Casimir inequalities for a spin-½ Heisenberg strip with four sites and one heptagon per cell

Each cell n ∈ ℤ has spins aₙ, bₙ, cₙ and dₙ of length ½ (ħ = 1), and

H = Σₙ [aₙ·bₙ + aₙ·dₙ + cₙ·aₙ₊₁ + bₙ·bₙ₊₁ + dₙ·cₙ₊₁].

Bound the ground-state energy per cell, e, in exact rationals by adding angular momenta.

Bounds and percentage ranges are rounded outwards (lower ends down, upper ends up), but a fraction's decimal after ≈ is rounded to the nearest. The gap and percentages come from the printed bounds.

Averaged over n, let x = ⟨aₙ·bₙ⟩, y = ⟨aₙ·dₙ + cₙ·aₙ₊₁⟩/2, z = ⟨bₙ·bₙ₊₁⟩ and u = ⟨dₙ·cₙ₊₁⟩, so that e = x + 2y + z + u. A block here is two groups of spins, with one coupling inside each and one between them. The pairs in a group of total length A add up to [A(A + 1) − Σs(s + 1)]/2, and groups of lengths A ≥ B have a scalar product in [−B(A + 1), AB]. A block's lowest level, averaged over its images under the lattice's symmetries, is a linear inequality on the means, and a linear program combines these.

Single bonds give x ≥ −3/4, y ≥ −3/4, z ≥ −3/4 and u ≥ −3/4, so e ≥ −3/4 − 3/2 − 3/4 − 3/4 = −15/4 = −3.75.

Blocks of three spins:
- a₁·(b₁ + d₁) ≥ −½×(1 + 1), so x + y ≥ −1 (the last optimum had −3/2).
- c₂·(d₁ + a₃) ≥ −½×(1 + 1), so y + u ≥ −1 (was −3/2).
- b₂·(b₁ + b₃) ≥ −½×(1 + 1), so z ≥ −1/2 (was −3/4).
Then e = (x + y) + (y + u) + z ≥ −1 − 1 − 1/2 = −5/2 = −2.5. An optimal point is x = −1/2, y = −1/2, z = −1/2, u = −1/2.

Blocks of four spins:
- a₂·(c₁ + b₂ + d₂) ≥ −½×(3/2 + 1), so x + 2y ≥ −5/4 (was −3/2).
- b₂·(b₁ + a₂ + b₃) ≥ −½×(3/2 + 1), so x + 2z ≥ −5/4 (was −3/2).
Then e = (1/2)(x + 2y) + (1/2)(x + 2z) + (y + u) ≥ −5/8 − 5/8 − 1 = −9/4 = −2.25. An optimal point is x = −3/4, y = −1/4, z = −1/4, u = −3/4. Such blocks of five or six gain nothing in x, y, z and u alone.

Bring in the uncoupled p = ⟨bₙ·cₙ + dₙ·bₙ₊₁⟩/2, q = ⟨aₙ·bₙ₊₁ + bₙ·aₙ₊₁⟩/2, r = ⟨aₙ·cₙ₊₁ + dₙ·aₙ₊₂⟩/2 and t = ⟨bₙ·bₙ₊₂⟩, which must cancel in the end:
- With b₁ + a₂ + b₃ of length ½ or 3/2, 3 b₂·(b₁ + a₂ + b₃) + b₁·a₂ + b₁·b₃ + a₂·b₃ is at least −9/4 − 3/4 = −3 or −15/4 + 3/4 = −3, so 3x + 6z + 2q + t ≥ −3.
- (d₁ + c₂ + a₃)² ≥ 3/4 (spin ½ or more) puts its three pairs' sum at or above (3/4 − 3×3/4)/2, so y + u + r ≥ −3/4.
- With c₁ + a₂ of length 0 or 1, −2 b₁·(c₁ + a₂) + c₁·a₂ is at least 0 − 3/4 = −3/4 or −1 + 1/4 = −3/4, so y − 2p − 2q ≥ −3/4.
- With d₁ + c₂ of length 0 or 1, −2 b₂·(d₁ + c₂) + d₁·c₂ is at least 0 − 3/4 = −3/4 or −1 + 1/4 = −3/4, so u − 4p ≥ −3/4.
- With d₁ + b₂ of length 0 or 1, −2 a₃·(d₁ + b₂) + d₁·b₂ is at least 0 − 3/4 = −3/4 or −1 + 1/4 = −3/4, so p − 2q − 2r ≥ −3/4.
- b₁·b₃ ≤ ½×½, so t ≤ 1/4.
Then e = (1/2)(x + 2y) + (1/6)(3x + 6z + 2q + t) + (29/42)(y + u) + (2/7)(y + u + r) + (1/42)(y − 2p − 2q) + (1/42)(u − 4p) + (1/7)(p − 2q − 2r) − (1/6)t ≥ −5/8 − 1/2 − 29/42 − 3/14 − 1/56 − 1/56 − 3/28 − 1/24 = −31/14 ≈ −2.2143. An optimal point is x = −13/28, y = −11/28, z = −5/14, u = −17/28, p = 1/28, q = 1/7, r = 1/4, t = 1/4.

All two-group blocks of up to six among nine consecutive spins (ordered a₁, b₁, c₁, d₁, a₂, …), with 21 unknowns, give e ≥ −2.1596 from 13 inequalities, a separate certificate that is not printed. The uncoupled p, q, r and t were picked with hindsight, by trying subsets of the means in this program's certificate.

From above, take products of blocks in which two groups at full length are coupled to their least total spin. The projection theorem gives the moments, and a bond between blocks has their product. Periods of 1 and 2 cells were searched.
- Single spins, repeated every two cells: point a₁, c₁, b₂, c₂, d₂ up and b₁, d₁, a₂ down. Then x = −1/4, y = (−3×1/4 + 1/4)/4 = −1/8, z = −1/4 and u = (−1/4 + 1/4)/2 = 0, so e ≤ −3/4 = −0.75.
- Pairs, repeated every cell: couple a₁ with b₁ to a singlet, so that ⟨a₁·b₁⟩ = −3/4; likewise d₁ with c₂. Then x = −3/4, y = 0, z = 0 and u = −3/4, so e ≤ −3/2 = −1.5.
- Up to five spins: nothing lower was found.

Numerically, weighted clusters of 13 spins certify e ≥ −2.014 (0.5 s for the best cluster tried), and a matrix-product state of bond dimension 32 certifies e ≤ −1.860 (2 s). The gap between the rational bounds −2.1596 (from all two-group blocks) and −3/2 is 0.660, about 35% of |e| ≈ 1.860. By the numerical bounds, the rational lower bound's own error is 22 to 46% of that gap.

The matrix-product state has x = −0.324, y = −0.354, z = −0.321, u = −0.507, p = −0.018, q = 0.089, r = 0.164 and t = 0.073 (uncertified). Its excess over −31/14, which includes its own error, is the sum of each inequality's slack times its multiplier:

inequality | slack | multiplier | product
x + 2y ≥ −5/4 | 0.218 | 1/2 | 0.109
3x + 6z + 2q + t ≥ −3 | 0.353 | 1/6 | 0.059
y + u ≥ −1 | 0.139 | 29/42 | 0.096
y + u + r ≥ −3/4 | 0.053 | 2/7 | 0.015
y − 2p − 2q ≥ −3/4 | 0.254 | 1/42 | 0.006
u − 4p ≥ −3/4 | 0.315 | 1/42 | 0.008
p − 2q − 2r ≥ −3/4 | 0.226 | 1/7 | 0.032
t ≤ 1/4 | 0.177 | 1/6 | 0.030

These products, from the rounded means, add up to 0.355.

With coupling J on the u bonds, e = x + 2y + z + Ju. Leaving out the uncoupled pairs, the inequalities above give:

J | optimal x, y, z, u | e ≥
0 to 1 | −1/4, −1/2, −1/2, −1/2 | −7/4 − (1/2)J
1 to 4 | −3/4, −1/4, −1/4, −3/4 | −3/2 − (3/4)J